Three bosons in a box with a barrier, in one dimension

Three bosons (ħ = m = 1) move in the continuum between hard walls at x = ±2, in the potential v(x) = 4χ[−0.5, 0.5], where χ is 1 on its interval and 0 elsewhere. They have the Gaussian repulsion w(r) = 2 exp(−r²). E is the lowest level, and E′ the second level.

Bounds, including those on one-particle levels and Onsager's cost, are rounded outwards (lower ones down, upper ones up). Tabulated gaps and the percentage recovered come from the printed numbers.

The lowest one-particle levels are:
orbital | free wavenumber | energy to first order in v | certified at least
1 | (1/4)π | 0.308 + 1.900 | 1.317
2 | (1/2)π | 1.234 + 0.363 | 1.485
3 | (3/4)π | 2.776 + 1.300 | 4.537
4 | π | 4.935 + 1.000 | 5.770
5 | (5/4)π | 7.711 + 0.820 | 8.833
Dropping w gives E ≥ 3 × 1.317 = 3.951.

Onsager: w is positive definite, so the three particles with countercharges 1.1, 0.7 and 1.1 at −1.25, 0 and 1.25 have energy ≥ 0, self-terms included. In place of their repulsion, v gains 1.1w(|x + 1.25|) + 0.7w(|x|) + 1.1w(|x − 1.25|), at a cost of ½(3 + 1.1² + 0.7² + 1.1²)w(0) + 1.54w(1.25) + 1.21w(2.5) ≤ 6.561. The new levels give E ≥ 3 × 3.765 − 6.561 = 4.734, recovering 42% of w's effect (about 1.85).

A preliminary trial state gives E ≤ 5.81. Bazley's inequality w ≥ P[P(w + c)⁻¹P]⁻¹P − c holds for any projection P and shift c > 0. If P keeps the orbital products with energy under the cutoff 5.81 + 3c, all others stay at or above 5.81, and a finite matrix gives the bound. Projected singly, the pairs in the orbitals (1,1,1), even or odd under exchange, would trade means for harmonic means:
pair | number | ⟨w⟩ | 1/⟨1/(w + 0.7)⟩ − 0.7
(1,1) even | 3 | 0.858 | 0.462
First order is about 3.951 + 3 × 0.858 ≈ 6.525. The cutoff 7.91 keeps seven states and gives 5.725. The best trial state's main configurations in the first eight orbitals have these uncertified weights.
orbitals | energy | in that matrix's lowest state | in the best trial state
(1,1,1) | 3 × 1.317 = 3.951 | 0.7811 | 0.7747
(1,2,2) | 1.317 + 2 × 1.485 = 4.287 | 0.2147 | 0.2167
(1,1,3) | 2 × 1.317 + 4.537 = 7.171 | 0.0028 | 0.0037
(1,3,3) | 1.317 + 2 × 4.537 = 10.391 | left out | 0.0015
(2,2,3) | 2 × 1.485 + 4.537 = 7.507 | 0.0014 | 0.0013
(2,3,4) | 1.485 + 4.537 + 5.770 = 11.792 | left out | 0.0007
(2,2,5) | 2 × 1.485 + 8.833 = 11.803 | left out | 0.0005
all others | – | under 0.0005 | 0.0009

Rayleigh–Ritz gives upper bounds, and gaps are relative to w's effect, 1.85.
c | cutoff | states | lower | upper | gap | time
0.7 | 7.91 | 7 | 5.72 | 5.84 | 6.5% | 30 ms
3 | 14.81 | 21 | 5.7989 | 5.8068 | 0.43% | 30 ms
7 | 26.81 | 65 | 5.80526 | 5.80565 | 0.021% | 40 ms
15 | 50.81 | 179 | 5.80532 | 5.80562 | 0.016% | 60 ms
30 | 95.81 | 477 | 5.80532 | 5.80561 | 0.016% | 0.14 s
So 5.80532 ≤ E ≤ 5.80561. Even without w, the enclosures of the orbital energies would leave a gap of 0.00031. The trial state has ⟨Σw⟩ ≈ 1.74 and largest natural occupations 2.553, 0.439, 0.007, 0.001.

The same method encloses the other states.
state | bound without w | main orbitals and weight | lower | upper | minus E
second level | 4.119 | (2,2,2), 71% | 6.16150 | 6.16174 | [0.35589, 0.35642]
third level | 4.287 | (1,2,2), 67% | 8.80327 | 8.80361 | [2.99766, 2.99829]

Other repulsions give:
w | E | E′ − E
0.2 exp(−r²) | [4.17604, 4.17636] | [0.28359, 0.28420]
0.5 exp(−r²) | [4.46617, 4.46648] | [0.32600, 0.32657]
exp(−r²) | [4.92282, 4.92312] | [0.33924, 0.33979]
3 exp(−r²) | [6.66337, 6.66366] | [0.37792, 0.37845]